A strict-correlation bound on the ground state of three electrons hopping on 12 sites of a body-centred cubic lattice

A finite lattice model has three spin-½ electrons, at most two per site. With coordinates in units of 1/√3, the sites are A (2,1,0), B (1,0,1), C (1,2,1), D (3,2,1), E (2,1,2), F (4,1,2), G (0,3,2), H (2,3,2), J (4,3,2), K (1,2,3), L (3,2,3), M (2,3,4). The softened Coulomb pair energy 300/√(r² + 4) is rounded to w = 134, 130, 116, 108, 106, 98, 93, 92 at squared distances r² = 1, 4/3, 8/3, 11/3, 4, 16/3, 19/3, 20/3. A pair on one site has w = 150. A neutralizing background, −(1/4)Σ_j w_ij, gives the rounded site energies v = A −359, B −349, C −379, D −382, E −390, F −358, G −350, H −387, J −356, K −376, L −380, M −351. With n_i counting the particles on site i, the Hamiltonian is Ĥ = T + Σ v_i n_i + W, where W is the total repulsion and T hops with amplitude −t = −15 along the bonds AB, AC, AD, BE, CE, CG, CH, DE, DF, DH, DJ, EK, EL, FL, GK, HK, HL, JL, KM, LM. E₀ is its lowest eigenvalue.

Bounds are rounded outwards (lower ones down, upper ones up). Gaps come from the printed numbers.

The pair energies are
    A   B   C   D   E   F   G   H   J   K   L   M
A 150 134 134 134 130 116 106 116 106 108 108  92
B     150 130 116 134 108 108 108  93 116 106  93
C         150 130 134 108 134 134 108 130 116 108
D             150 134 134 108 134 134 116 130 108
E                 150 130 116 130 116 134 134 116
F                     150  92 116 130 108 134 106
G                         150 130  98 134 108 116
H                             150 130 134 134 130
J                                 150 108 134 116
K                                     150 130 134
L                                         150 134
M                                             150

Upper bounds. Without hopping, a best configuration (list of occupied sites) is AJK, with repulsion 106 + 108 + 108 = 322 and site energy −1091, so E₀ ≤ −769. A trial vector from diagonalizing 792 states of least |S_z| gives E₀ ≤ −888.35, with ⟨n⟩ = A 0.17, B 0.10, C 0.44, D 0.30, E 0.37, F 0.19, G 0.17, H 0.27, J 0.19, K 0.23, L 0.49, M 0.08. Gaps are relative to the 119.35 that hopping gains.

Lower bounds. For any potential u, Ĥ = (T + Σ (v_i + u_i) n_i) + (W − Σ u_i n_i). The first part describes free fermions, and is at least the sum of its lowest filled levels, which are rounded down here. The second is classical, and is at least its minimum over the 352 configurations.
1. Take u = 0. The filled levels sum to −2·434.91 − 395.91 = −1265.73. The classical minimum is 299, at BGJ. So E₀ ≥ −966.73 (gap 66%).
2. Take u = −v, which leaves bare hopping. The filled levels sum to −2·55.84 − 25.99 = −137.67. The classical minimum is 322 − 1091 = −769, at AJK (tied with AKL). So E₀ ≥ −906.67 (gap 15%).
3. Take the mean field of the trial occupations, Σ_{j≠i} w_ij ⟨n_j⟩ + 75⟨n_i⟩, rounded and shifted: u = (10, 4, 13, 28, 30, 11, 0, 34, 8, 23, 11, 7). The filled levels sum to −2·413.25 − 384.24 = −1210.74. The classical minimum is 317 − 39 = 278, at BDM. So E₀ ≥ −932.74 (gap 37%).
4. Maximize over u, which is Kohn–Sham theory with the strictly correlated functional, and round: u = (10, 0, 29.5, 35.5, 43, 11, 0.5, 38, 6.5, 26, 31, 0.5). The filled levels sum to −2·404.32 − 374.92 = −1183.56. The classical minimum is 358 − 79 = 279, at AHL (tied with AKL, BHL, CEJ, DEG, DEM and DGL). So E₀ ≥ −904.56 (gap 14%).

Before u is rounded, mixtures of the free ground states and of the classical minima share one density, A 0.20, B 0.12, C 0.40, D 0.29, E 0.34, F 0.18, G 0.18, H 0.28, J 0.21, K 0.22, L 0.48, M 0.11 (uncertified; rounding makes them total 3.01). The determinant of the filled levels is itself a trial state, with energy at most −885.2. The gap of 16.21 has two sources: the trial vector lies 2.42 above step 4's sum of levels and 13.79 above its classical minimum. Eight of the vector's likeliest configurations are
configuration | repulsion W | Σu | W − Σu above its minimum | probability
CEL | 134 + 116 + 134 = 384 | 103.5 | 1.5 | 0.036
CDL | 130 + 116 + 130 = 376 | 96 | 1 | 0.030
CHL | 134 + 116 + 134 = 384 | 98.5 | 6.5 | 0.026
CKL | 130 + 116 + 130 = 376 | 86.5 | 10.5 | 0.018
CEJ | 134 + 108 + 116 = 358 | 79 | 0 | 0.017
EHL | 130 + 134 + 134 = 398 | 112 | 7 | 0.015
CLL | 116 + 116 + 150 = 382 | 91.5 | 11.5 | 0.015
DGL | 108 + 130 + 108 = 346 | 67 | 0 | 0.015

Changing the hopping, with u optimized anew and each gap relative to that hopping's gain:
t | E₀ ≥, with u = 0 | E₀ ≥, best u | E₀ ≤ | gap
3 | −878.1 | −794.55 | −783.98 | 71%
8 | −910.8 | −840.29 | −825.92 | 25%
15 | −966.8 | −904.56 | −888.35 | 14%
30 | −1100.8 | −1042.01 | −1024.65 | 6.8%
80 | −1556.9 | −1500.70 | −1482.47 | 2.6%
300 | −3574.6 | −3519.49 | −3500.88 | 0.68%